Delsarte–Yudin bounds for 39 particles on the sphere S⁵ with the attractive–repulsive power law r⁴ − 2r³

N = 39 classical particles lie on the unit sphere in ℝ⁶, and r is the chord between two. The energy E sums r⁴ − 2r³ over all 741 pairs, and E₀ is its minimum. Particles may coincide.

Bounds are rounded outwards (lower ones down, upper ones up). Gaps and the slack on the trial come from the printed bounds, and shares of the slack are rounded so that they add up.

Write r⁴ − 2r³ as f(t), with t = x·y = 1 − r²/2. The zonal polynomials of S⁵ are P₁ = t, P₂ = (6t² − 1)/5, P₃ = (8t³ − 3t)/5, P₄ = (80t⁴ − 48t² + 3)/35, P₅ = (24t⁵ − 20t³ + 3t)/7, … By the addition theorem, each structure factor S_k = 1 + (2/39) Σ_pairs P_k(t) is a sum of squares. For h = Σ c_k P_k,
E = 760.5 c₀ − 19.5 h(1) + Σ_pairs (f − h) + 19.5 Σ_(k≥1) c_k S_k,
so E₀ ≥ 760.5 c₀ − 19.5 h(1) if h ≤ f and c₁, c₂, … ≥ 0. Numerically f = −1.35 + 0.336 P₁ + 1.48 P₂ − 0.272 P₃ − 0.0903 P₄ − 0.0401 P₅ − 0.0209 P₆ + … The negative P₃ term rules out h = f.

Linear programs find h, and interval arithmetic proves h ≤ f. The dual optimum (uncertified) gives a particle w partners at each contact point t, and its first negative S_k shows the least degree worth trying next.
degree | t (w) with w ≥ 0.01 | f(t) | lower bound | next S_k ≤ −0.002 (k ≤ 14) | seconds
1 | −0.026 (38) | −1.668 | −1237 | S₂ = −6.6 | 0.04
2 | −0.167 (33.4), 1 (4.6) | −1.684, 0 | −1097.74 | – | 0.05

The best of 300 descents puts the particles on 7 sites, to within r = 0.02: 4 sites holding 6 and 3 sites holding 5. Pairs of sites lie at t = −0.178 (×3), −0.167 (×12), −0.159 (×6). Its S_k start 0.076, 0.043, 8.7, 7.3, 3.7, 5.2. Its verified energy gives −1097.74 ≤ E₀ ≤ −1096.32. Random positions average −1003.13, so the correlation energy (the amount that the upper bound saves) is 93.19. Relative to the correlation energy, the gap is 151% at degree 1 and 1.5% at 2.

A short certificate is exactly
h = −1.4436 + 0.292 P₁ + 1.151 P₂,
with h ≤ f proved on 16 subintervals. It has h(1) = −0.0006 against f(1) = 0, so E₀ ≥ −1097.85. Its slack on the trial is 1.53. From unrounded values, the S_k supply 91.5% of that, including S₁ (28.6%) and S₂ (62.9%). The table shares out the rest, assigning the trial's pairs to the nearest local minimum of f − h.
t | P₁, P₂ | f | h | pairs | share of slack
−0.167 | −0.167, −0.167 | −1.6840 | −1.6840 | 651 | 5.0%
1 | 1, 1 | 0 | −0.0006 | 90 | 3.5%

The same h gives E₀ ≥ −0.7218N² + 0.0003N for every N.
N | lower | trial's sites × occupancy | upper
37 | −988.14 | 2×6 + 5×5 | −986.85
38 | −1042.27 | 3×6 + 4×5 | −1040.75
39 | −1097.85 | 4×6 + 3×5 | −1096.32
40 | −1154.87 | 5×6 + 2×5 | −1153.57
41 | −1213.334 | 6×6 + 1×5 | −1212.505

Must particles come close? If all pairs have r ≥ r₀, h ≤ f is only needed there, and degree 14 gives E ≥ −1097.42 for r₀ = 0.05, E ≥ −1096.54 for r₀ = 0.1 and E ≥ −1093.48 for r₀ = 0.2. The last exceeds the upper bound, so every ground state has a pair with r < 0.2.